Diffusion coefficient of a lattice gas whose particles have two internal states

Each site of an infinite chain is empty (0) or holds one particle, in state X or Y. Strings of adjacent sites change at these rates:
X0 ⇌ 0X: 2 both ways
X ⇌ Y: 1/4 forward, 3/4 back
XX ⇌ YY: 1 forward, 9 back
In equilibrium the sites are independent, and 0, X, Y have probabilities 3/7, 3/7, 1/7. Particles are conserved, so there is no gap: if nothing else is conserved, hydrodynamics predicts that a wave of small wave number k relaxes at the rate Dk². Bound the Green–Kubo coefficient D.

Bounds are rounded outwards (lower ones down, upper ones up). Percentages come from the printed bounds, and the one after “at least” is rounded down.

The density is 4/7, and the particle number's variance per site is χ = 12/49. By the Varadhan–Spohn formula, Dχ is the infimum of ΣPc(d + δG)². The sum is over the forward moves, of probability P, rate c and particle displacement d, and δG is the change in any weighted count G of local patterns. G = 0 gives Dχ ≤ (9/49)(2) = 18/49, so D ≤ 3/2.

Upper bounds. Let N count a pattern, with * for any site. Scaling one count optimally removes b²/A, where b = ΣPc·d·δG and A = ΣPc·δG². For G = N(XY) − N(YX), the flux Pc splits by (d, δG), apart from (0, 0), as (0, −1): 171/2401, (0, 1): 171/2401, (1, 0): 648/2401, (1, 1): 216/2401, (1, 2): 18/2401. The distinct gains from a pattern of up to 3 sites that contains no 0, alone or less its mirror image:
G | b | A | D ≤
N(XY) | 18/343 | 879/4802 | 1.439
N(XXY) | 54/2401 | 0.1047 | 1.481
N(XYY) | 18/2401 | 0.1107 | 1.498
N(XY) − N(YX) | 36/343 | 90/343 | 1.329
N(XXY) − N(YXX) | 108/2401 | 0.1727 | 1.453
N(XYY) − N(YYX) | 36/2401 | 0.1213 | 1.493
Together, N(XY) − N(YX), N(XYY) − N(YYX) and N(X*Y) − N(Y*X) have A = [[8820,3528,0], [3528,4077,3384], [0,3384,13860]]/33614 and b = (36/343, 36/2401, 0). The weights −A⁻¹b = (−0.597, 0.493, −0.120) remove b·A⁻¹b, and give D ≤ 1.275.

Lower bounds. Take other reversible rates a, of either sign, on the same moves, such that forward minus backward rates in a window equal h(window less its last site) − h(window less its first). Then ΣPa·δG = 0 for every G, and Cauchy–Schwarz gives Dχ ≥ (ΣPad)²/Σ(Pa²/c).
With each rule padded to 2 sites (an odd extra site goes on the right), take a = 3 for X0→0X, 1 for XX→YX, 3 for XY→YY, −1 for XX→YY, and otherwise 0. Then h = 3[X], where brackets test a pattern. So Dχ ≥ (27/49)²/(387/98), and D ≥ 27/86.
With each rule padded to 3 sites (an odd extra site goes on the right), take a = 4 for X00→0X0, 4 for X0X→0XX, 4 for X0Y→0XY, 1 for 0XX→0YX, 1 for 0XY→0YY, −1 for XX0→XY0, −1 for YX0→YY0, and otherwise 0. Then h = 4[X*] − [XX] − [XY] + 3[YX] + 3[YY]. So Dχ ≥ (36/49)²/(792/343), and D ≥ 21/22.

Optimizing over all patterns, or all such rates, within a window:
sites | independent choices of a | D ≥ | D ≤ | seconds
2 | 1 | 0.3139 | 1.329 | <0.01
3 | 3 | 0.9545 | 1.272 | 0.01
4 | 10 | 1.120 | 1.256 | 0.08
5 | 28 | 1.215 | 1.253 | 0.8
6 | 87 | 1.234 | – | 0.9

So 1.234 ≤ D ≤ 1.253, a width of 1.5% of the upper bound. The uncorrelated estimate G = 0 is too high by at least 19%. With the same rates at other densities (a on 5 sites, G on 4):
density | bound from G = 0 | D ≥ | D ≤
4/31 | 1.500 | 1.401 | 1.419
4/13 | 1.500 | 1.306 | 1.338
4/5 | 1.500 | 1.159 | 1.204
12/13 | 1.500 | 1.132 | 1.179